Raising a lower bound with many small moment matrices: one N–S σ bond and two unpaired electrons of NS⁻ at 2.45 Å

NS⁻, with its nuclei 2.45 Å apart along z. We keep 4 electrons in 4 localized ROHF/cc-pVTZ orbitals of the triplet, and freeze the other 20. Filled in the mean field: 1 = σ(N–S). Half filled: 2 = px(N), 3 = py(N). Empty: 4 = σ*(N–S).

Let a_p and b_p remove an up and a down electron from orbital p, and E_pq = a_p†a_q + b_p†b_q. Then H = Σ h_pq E_pq + ½ Σ (pq|rs) (E_pq E_rs − δ_qr E_ps) is defined by these rounded integrals, with h_pq = h_qp and (pq|rs) = (qp|rs) = (rs|pq). Any others are set to zero. That can drop small repulsion integrals, apart from their mean field, which we add to h. With that and the rounding, this H is only a model of the active space. Energies are in millihartree.
h11 = −1618, h22 = −1804, h33 = −1804, h44 = −1141, h14 = −440
(11|11) = 489, (11|22) = 476, (11|33) = 476, (11|44) = 417, (22|22) = 681, (22|33) = 613, (22|44) = 378, (33|33) = 681, (33|44) = 378, (44|44) = 427
(12|12) = 25, (13|13) = 25, (14|14) = 147, (23|23) = 34, (24|24) = 15, (34|34) = 15
(11|14) = 96, (22|14) = 181, (33|14) = 181, (44|14) = 11
(12|24) = 18, (13|34) = 18

E₀ is the lowest energy of this finite-basis H for 4 electrons with total spin 1. ⟨H⟩ is linear in the moments γ_pq = ⟨E_pq⟩ and Γ(pq|rs) = ⟨E_pq E_rs⟩ − δ_qr γ_ps, the spin-free one- and two-electron reduced density matrices (RDMs). As H is real, we can take the state to be real, with γ_pq = γ_qp and Γ(pq|rs) = Γ(rs|pq) = Γ(qp|sr). Minimizing ⟨H⟩ over all values of the moments that meet a chosen set of necessary conditions is a semidefinite program, and gives a lower bound (the variational 2-RDM method, or bootstrap).

Our operators are the excitations E_pq, the triplet excitations M_pq = √6 b_p†a_q, the singlet pairs S_pq = b_q a_p + b_p a_q, the triplet pairs T_pq = √6 a_q a_p, the hole pairs S† and T†, and c_p = √2 a_p and c†. The square roots only clear fractions. Averaging a state over all directions of its spin leaves γ and Γ unchanged, so we always do so, for trial states too. Then γ and Γ determine the averages of our operators' products. Normal ordering gives
⟨E_pq†E_rs⟩ = δ_pr γ_qs + Γ(qp|rs)
⟨M_pq†M_rs⟩ = 3δ_pr γ_qs − Γ(qp|rs) − 2Γ(qs|rp)
⟨S_pq†S_rs⟩ = Γ(pr|qs) + Γ(ps|qr)
For holes, add 2δ_pq w_rs + 2δ_rs w_pq − δ_ps w_rq − δ_rq w_ps to each Γ(pq|rs), where w = δ − γ.

The N-representability conditions that we impose are:
- Sum rules, two for the number of electrons and one for the total spin: R = Σ γ_pp − 4, R_pq = Σ_r Γ(pq|rr) − 3γ_pq and V = Σ Γ(pq|qp) + 4 are zero.
- Box bounds: 0 ≤ γ_pp ≤ 2, 0 ≤ Γ(pp|qq) ≤ 4, and any other γ is within ±1 and Γ within ±2.
- ⟨A†A⟩ ≥ 0 for each single operator A above.
- The square O†O has ⟨O†O⟩ ≥ 0 for every real combination O of the operators in a chosen basis, so that their moment matrix ⟨A†B⟩ is positive semidefinite. It has a block for each type of operator, and the constant 1 counts as type E. Complete blocks give the P (S, T), Q (S†, T†) and G (E, M) conditions.

This H is small enough to diagonalize, so we do that first. To make a trial state, we take the main kets of the exact lowest state, and optimize and round their amplitudes. This trial state, which we don't normalize, gives an upper bound. In its kets, pq creates the singlet pair a_p†b_q† + a_q†b_p†, pp creates a_p†b_p†, and a lone p creates a_p†.
ψ = 50|11 2 3⟩ − 15|44 2 3⟩ − 7|13 2 4⟩ + 7|24 1 3⟩ − 3|14 2 3⟩
Its energy is U ≈ −3975.576, and its correlation energy, counted from its first ket, is 54. The orbitals hold 1.77, 1.00, 1.00 and 0.23 electrons. By the gap we mean U minus the lower bound, and by a gain or loss a rise or fall of the lower bound. We also solve with complete blocks beforehand, and use that bound and E₀ to judge our progress and decide when to stop.

We start with these operators in the basis:
Complete blocks: M, S, T†
The bound is then −4007.9.

Small matrices are cheaper than large ones, so instead of enlarging that basis we now choose small sets of operators of one type, and require each set's own moment matrix to be positive semidefinite. Sets may overlap. A step can start a new set, extend one, or merge two, and its cost is the number of new entries below the diagonal. At each step we look for moves that would rule out the current minimizer, and shortlist them by cheap estimates that use ψ. We try each candidate by solving again, and keep the one that gains most for its cost. Those that we show or work through are picked afterwards: the best of each sort of move, and a random sample of the others. Choices are made before rounding, and ties or very near ties are broken arbitrarily. Gains, losses and computed bounds follow from the rounded gaps, so a very small gain or loss shows as zero. Moments, matrix entries, weights and other diagnostics are each rounded from unrounded values, so they can disagree in the last digits, or show as zero when small. Numbers are computed in floating point unless they are called proved. Proved bounds are rounded outwards, and the windows between them come from the printed numbers, as do percentages. By the minimizer we mean the optimal moments, taken near their analytic centre if they aren't unique.

The dual solution is a certificate: it writes ⟨H⟩ as the bound plus nonnegative terms, such as weighted squares. A term's slack is its value in ψ, so the slacks add up to the gap and show where the bound, or ψ, falls short. In a tight certificate, an operator's square can therefore have a large weight only if the operator nearly annihilates ψ. A certificate's split into squares isn't unique, so squares that we quote in different places can come from different splits.

Step 1. The gap is 32.3. We try 16 candidates, and show 5.
Terms with most slack, taking at most one from each block: the square of M14 − 0.76 M44 + 0.42 M11 − 0.36 M41 + … with weight 21 has 6; the square of S11† with weight 15 has 5.
The minimizer has Γ(12|21) = −0.9934 (−0.88 in ψ; coefficient 25 in ⟨H⟩, counting every term with this moment), γ11 = 1.64, γ22 = 1 and Γ(12|12) = −0.084. For O = E12 + 0.1 E21,
⟨O†O⟩ = [γ22 + Γ(12|21)] + 0.01[γ11 + Γ(12|21)] + 0.2Γ(12|12) = 0.0066 + 0.0065 − 0.0168 = −0.0037, against 0.13 in ψ.
candidate | a violated O | ⟨O†O⟩ | in ψ | cost | gain
start {E11, E22} | E22 − 0.6 E11 | −0.12 | 0.12 | 1 | 1.0
start {E11, E22, E33} | E11 − 0.9 E22 − 0.9 E33 | −0.78 | 0.33 | 3 | 12.9
start {E12, E21} | E12 + 0.1 E21 | −0.0037 | 0.13 | 1 | 0.0
start {S11†, S14†, S44†} | S11† − 0.7 S14† + 0.4 S44† | −0.88 | 0.011 | 3 | 16.2
start {S11†, S44†} | S11† + 0.3 S44† | −0.36 | 0 | 1 | 9.5
We start {S11†, S44†}.

Step 2. The gap is 22.77. We try 18 candidates, and show 6.
The minimizer has γ14 = −0.22 (−0.07 in ψ; coefficient −880 in ⟨H⟩) and Γ(11|11) = 1.36 (1.70 in ψ). For A = S14†, B = S11† and C = S44†,
⟨A†A⟩ = 2 − γ11 − γ44 + Γ(11|44) + Γ(14|41) = 0.01
⟨A†B⟩ = −2γ14 + 2Γ(11|14) = 0.33, ⟨B†B⟩ = 4 − 4γ11 + 2Γ(11|11) = 0.27
⟨A†C⟩ = −2γ14 + 2Γ(14|44) = 0.48, ⟨B†C⟩ = 2Γ(14|14) = −0.86, ⟨C†C⟩ = 4 − 4γ44 + 2Γ(44|44) = 2.72
So O = A − 0.9B − 0.4C has ⟨O†O⟩ = −0.93, against 0.017 in ψ.
candidate | a violated O | ⟨O†O⟩ | in ψ | cost | gain
add S14† to {S11†, S44†} | S14† − 0.9 S11† − 0.4 S44† | −0.93 | 0.017 | 2 | 6.65
start {E11, E22, E44} | E22 − 0.7 E44 − 0.5 E11 | −0.44 | 0.015 | 3 | 6.00
start {E21, E24} | E24 + 0.7 E21 | −0.056 | 0.13 | 1 | 0.00
start {E31, E34} | E34 + 0.7 E31 | −0.056 | 0.13 | 1 | 0.00
start {S11†, S14†} | S14† − 0.7 S11† | −0.32 | 0.25 | 1 | 3.55
start {S11†, S33†} | S33† + 0.6 S11† | −0.18 | 0.11 | 1 | 0.33
We start {S11†, S14†}.

Step 3. The gap is 19.22. We try 18 candidates, and show 8.
Slack in each block or other part of the certificate, leaving out any that rounds to zero: single operators 4.2, M 4.1, S 8.5, S† 2.2, T† 0.2.
Terms with most slack: the square of S22 + S33 + 0.58 S14 + 0.37 S11 + … with weight 17 has 4.2; the square of M14 + 0.71 M11 − 0.45 M44 − 0.31 M41 + … with weight 16 has 4.1; the square of T14 with weight 24 has 3.1.
The minimizer has Γ(12|12) = −0.20 (0.00 in ψ; coefficient 25 in ⟨H⟩), γ11 = 1.70, γ22 = 1, Γ(11|11) = 1.55 and Γ(22|22) = 0.03. For O = S22† + 0.7 S11†,
⟨O†O⟩ = [4 − 4γ22 + 2Γ(22|22)] + 0.49[4 − 4γ11 + 2Γ(11|11)] + 2.8Γ(12|12) = 0.06 + 0.15 − 0.56 = −0.35, against 0.15 in ψ.
candidate | a violated O | ⟨O†O⟩ | in ψ | cost | gain
merge {S11†, S44†} and {S11†, S14†} | S14† − 0.9 S11† − 0.4 S44† | −0.37 | 0.017 | 1 | 3.10
add S14† to {S11†, S44†} | S14† − 0.9 S11† − 0.4 S44† | −0.37 | 0.017 | 2 | 3.10
add S33† to {S11†, S44†} | S33† + 0.7 S11† | −0.35 | 0.15 | 2 | 1.12
add S22† to {S11†, S14†} | S22† + 0.7 S11† | −0.35 | 0.15 | 2 | 0.98
start {E12, E21} | E12 + 0.3 E21 | −0.056 | 0.20 | 1 | 0.21
start {E13, E31} | E13 + 0.3 E31 | −0.056 | 0.20 | 1 | 0.21
start {S11†, S22†} | S22† + 0.7 S11† | −0.35 | 0.15 | 1 | 0.38
start {S11†, S22†, S33†} | S11† + 0.9 S22† + 0.9 S33† | −0.95 | 0.31 | 3 | 2.86
We merge {S11†, S44†} and {S11†, S14†}.

Step 4. The gap is 16.12. We try 18 candidates, and show 5.
candidate | a violated O | ⟨O†O⟩ | in ψ | cost | gain
add S22† to {S11†, S14†, S44†} | S22† + 0.7 S11† | −0.38 | 0.15 | 3 | 1.35
start {E13, E31} | E13 + 0.3 E31 | −0.059 | 0.20 | 1 | 0.59
start {S11†, S22†} | S22† + 0.7 S11† | −0.38 | 0.15 | 1 | 0.47
start {S12†, S24†} | S12† + 0.4 S24† | −0.12 | 0.050 | 1 | 1.44
start {S13†, S34†} | S13† + 0.4 S34† | −0.12 | 0.050 | 1 | 1.44
We start {S12†, S24†}.

Step 5. The gap is 14.68. We try 18 candidates, and show 6.
candidate | a violated O | ⟨O†O⟩ | in ψ | cost | gain
add S22† to {S11†, S14†, S44†} | S22† + 0.8 S11† | −0.36 | 0.20 | 3 | 1.38
add S33† to {S11†, S14†, S44†} | S33† + 0.7 S11† | −0.40 | 0.15 | 3 | 1.36
start {S11†, S22†, S33†} | S11† + S33† + 0.8 S22† | −1.0 | 0.31 | 3 | 3.35
start {S13†, S34†} | S13† + 0.3 S34† | −0.15 | 0.039 | 1 | 3.37
start {S14†, S33†} | S33† − 0.8 S14† | −0.027 | 0.0078 | 1 | 0.08
start {S22†, S33†} | S33† − 0.4 S22† | −0.024 | 0 | 1 | 0.08
We start {S13†, S34†}.

Step 6. The gap is 11.31. We try 13 candidates, and show 8.
Slack by part: single operators 2.6, M 0.5, S 5.5, S† 2.3, T† 0.4.
candidate | a violated O | ⟨O†O⟩ | in ψ | cost | gain
add S22† to {S11†, S14†, S44†} | S22† + 0.7 S11† | −0.36 | 0.15 | 3 | 1.29
start {E12, E21, E24} | E24 + 0.8 E12 + 0.6 E21 | −0.12 | 0.16 | 3 | 0.04
start {E12, E42} | E12 + 0.3 E42 | −0.016 | 0.039 | 1 | 0.00
start {E13, E31, E43} | E13 + 0.3 E43 + 0.2 E31 | −0.063 | 0.074 | 3 | 0.01
start {E21, E24} | E24 + 0.4 E21 | −0.017 | 0.041 | 1 | 0.00
start {S11†, S22†} | S22† + 0.7 S11† | −0.36 | 0.15 | 1 | 0.45
start {S11†, S22†, S33†} | S11† + 0.9 S22† + 0.9 S33† | −1.0 | 0.31 | 3 | 3.22
start {S11†, S33†} | S33† + 0.7 S11† | −0.36 | 0.15 | 1 | 0.45
We start {S11†, S22†, S33†}.

Step 7. The gap is 8.09. We try 13 candidates, and show 9.
Terms with most slack: the square of T14† with weight 12 has 1.6; the square of T14† with weight 12 has 1.6; the square of S12† + 0.32 S24† with weight 26 has 1.0.
The minimizer has Γ(13|31) = −0.923 (−0.88 in ψ; coefficient 25 in ⟨H⟩), Γ(13|34) = −0.295 (−0.274 in ψ; coefficient 36 in ⟨H⟩), γ33 = 1.000 and Γ(34|43) = −0.08. For O = E13 + 0.3 E43,
⟨O†O⟩ = [γ33 + Γ(13|31)] + 0.09[γ33 + Γ(34|43)] + 0.6Γ(13|34) = 0.0770 + 0.0828 − 0.1770 = −0.0172, against 0.039 in ψ.
candidate | a violated O | ⟨O†O⟩ | in ψ | cost | gain
merge {S11†, S14†, S44†} and {S11†, S22†, S33†} | S11† + 0.7 S22† + 0.7 S33† + 0.3 S44† | −0.11 | 0 | 4 | 0.42
add S14† to {S11†, S22†, S33†} | S14† + S22† + 0.3 S11† | −0.016 | 0.0031 | 3 | 0.42
add S44† to {S11†, S22†, S33†} | S11† + S22† + 0.3 S44† | −0.080 | 0 | 3 | 0.42
start {E11, E22, E44} | E22 − 0.5 E11 − 0.5 E44 | −0.047 | 0 | 3 | 0.69
start {E12, E42} | E12 + 0.3 E42 | −0.018 | 0.039 | 1 | 0.00
start {E13, E43} | E13 + 0.3 E43 | −0.017 | 0.039 | 1 | 0.00
start {E21, E24} | E24 + 0.4 E21 | −0.017 | 0.041 | 1 | 0.00
start {E31, E34} | E34 + 0.4 E31 | −0.017 | 0.041 | 1 | 0.00
start {S11†, S33†, S44†} | S11† + S33† + 0.3 S44† | −0.080 | 0 | 3 | 0.15
We start {E11, E22, E44}.

Step 8. The gap is 7.40. We try 14 candidates, and show 9.
candidate | a violated O | ⟨O†O⟩ | in ψ | cost | gain
merge {S11†, S14†, S44†} and {S11†, S22†, S33†} | S11† + 0.8 S22† + 0.3 S44† + 0.1 S33† | −0.19 | 0 | 4 | 1.25
add the constant to {E11, E22, E44} | E11 + E44 − 1.9 | −0.048 | 0.010 | 3 | 2.04
add E14 to {E11, E22, E44} | E22 − 0.51 E11 − 0.51 E44 + 0.03 E14 | −0.00022 | 0.00063 | 3 | 0.00
add E33 to {E11, E22, E44} | E33 − 0.6 E44 − 0.5 E11 | −0.064 | 0.0038 | 3 | 2.04
add S14† to {S11†, S22†, S33†} | S14† + S22† + 0.6 S11† | −0.066 | 0.049 | 3 | 0.87
add S44† to {S11†, S22†, S33†} | S11† + 0.8 S22† + 0.3 S44† | −0.19 | 0 | 3 | 1.25
start {E11, E33, E44} | E33 − 0.6 E44 − 0.5 E11 | −0.064 | 0.0038 | 3 | 1.37
start {S11†, S14†, S22†} | S14† + S22† + 0.6 S11† | −0.066 | 0.049 | 3 | 0.72
start {S11†, S22†, S44†} | S11† + 0.8 S22† + 0.3 S44† | −0.19 | 0 | 3 | 0.88
We add the constant to {E11, E22, E44}.

Step 9. The gap is 5.36. We try 9 candidates, and show 6.
Slack by part: M 2.5, S 0.9, S† 2.0.
Terms with most slack: the square of M14 − 0.29 M41 − 0.12 M22 − 0.12 M33 + … with weight 49 has 2.5; the square of S12† + 0.33 S24† with weight 17 has 0.7.
candidate | a violated O | ⟨O†O⟩ | in ψ | cost | gain
merge {S11†, S14†, S44†} and {S11†, S22†, S33†} | S11† + 0.7 S22† + 0.7 S33† + 0.3 S44† | −0.15 | 0 | 4 | 0.73
add S22† to {S11†, S14†, S44†} | S11† + S22† + 0.3 S44† | −0.11 | 0 | 3 | 0.34
add S44† to {S11†, S22†, S33†} | S11† + S22† + 0.3 S44† | −0.11 | 0 | 3 | 0.73
start {E13, E31, E43} | E13 + 0.32 E43 + 0.044 E31 | −0.000048 | 0.041 | 3 | 0.00
start {S11†, S22†, S44†} | S11† + S22† + 0.3 S44† | −0.11 | 0 | 3 | 0.31
start {S11†, S33†, S44†} | S11† + S33† + 0.3 S44† | −0.11 | 0 | 3 | 0.31
We add S44† to {S11†, S22†, S33†}.

We stop here, because the gap meets our target of 5.29. We did try 1 more candidate, which would have gained 0.01, but we leave it out. We end with 5 sets and 17 entries, for which the bound is −3980.21 and the gap is 4.63:
set | loss if removed
1, E11, E22, E44 | 3.04
S11†, S14†, S44† | 1.70
S12†, S24† | 1.36
S13†, S34† | 1.36
S11†, S22†, S33†, S44† | 4.23
Merging all the sets of each type would take 42 entries and leave a gap of 4.63.

Completing every block, which gives all of P, Q and G, would leave a gap of 4.57. Adding the T1 and T2 conditions as well, ⟨O†O + OO†⟩ ≥ 0 for every cubic O, would leave 0.071.

For a proof in whole numbers, we take the conditions that we chose, and leave out operators or split blocks wherever that loses little. We then search for whole numbers near their sum-of-squares certificate for 20⟨H⟩, by lattice reduction and simulated annealing, having found nothing good enough for 4⟨H⟩ or 10⟨H⟩. Each Gram matrix Z below is given by its lower triangle. It is positive semidefinite, since in Gaussian elimination no pivot is negative, and a zero pivot has only zeros beside it, and so Σ Z_AB ⟨A†B⟩ ≥ 0.

1: 3372
E44: −1704 862
E11: −1686 852 843
Pivots: 3372, 0.90, 0

M14: 946
M41: −278 82
M22: −119 35 15
M33: −119 35 15 15
M44: −22 8 3 3 9
Pivots: 946, 0.30, 0.03, 0, 0.50

S14: 2752
S44: −1349 865
S22: 180 43 167
S33: 180 39 98 134
S11: −234 180 27 25 41
Pivots: 2752, 204, 71, 43, 0.17

S24: 174
S12: 75 34
Pivots: 174, 1.7

S34: 184
S13: 93 48
Pivots: 184, 1.0

S14†: 1116
S11†: −478 251
S44†: −234 118 56
Pivots: 1116, 46, 0.11

S12†: 366
S24†: 117 38
Pivots: 366, 0.60

S13†: 352
S34†: 99 28
Pivots: 352, 0.16

S33†: 288
S22†: 72 282
S11†: 100 98 59
S44†: 36 32 20 7
Pivots: 288, 264, 4.1, 0.18

Single squares, with |O|² = O†O: 640|S23|²
Sum rules: −17118 R + 3295 R11 + 6688 R14 + 5825 R22 + 5825 R33 + 1529 R44 + 50 V
Subtract the averages of all these from 20⟨H⟩. For example, these coefficients of 20⟨H⟩ split as follows:
γ14: −17600 = 48 (M) + 2416 (S†) − 20064 (sum rules)
Γ(12|21): 500 = 34 (S) + 366 (S†) + 100 (sum rules)
Γ(14|14): 2940 = 1668 (M) + 720 (S) + 552 (S†)
Γ(14|22): 7240 = 168 (M) + 150 (S) + 234 (S†) + 6688 (sum rules)
Γ(14|33): 7240 = 168 (M) + 186 (S) + 198 (S†) + 6688 (sum rules)
Γ(23|32): 680 = −60 (M) + 640 (single squares) + 100 (sum rules)
The remainder is −79616 + 82Γ(22|22) + 136Γ(33|33), which by the box bounds is at least −79616.
So E₀ ≥ −79616/20. The computed bound was −3980.21, so this shorter proof gives up 0.59.

With the trial state, we have proved −3980.80 ≤ E₀ ≤ −3975.57, a window of 5.23, or 10% of ψ's correlation energy. Our earlier diagonalization gave E₀ ≈ −3975.65, so the lower bound is off by 5.15 and the upper by 0.08.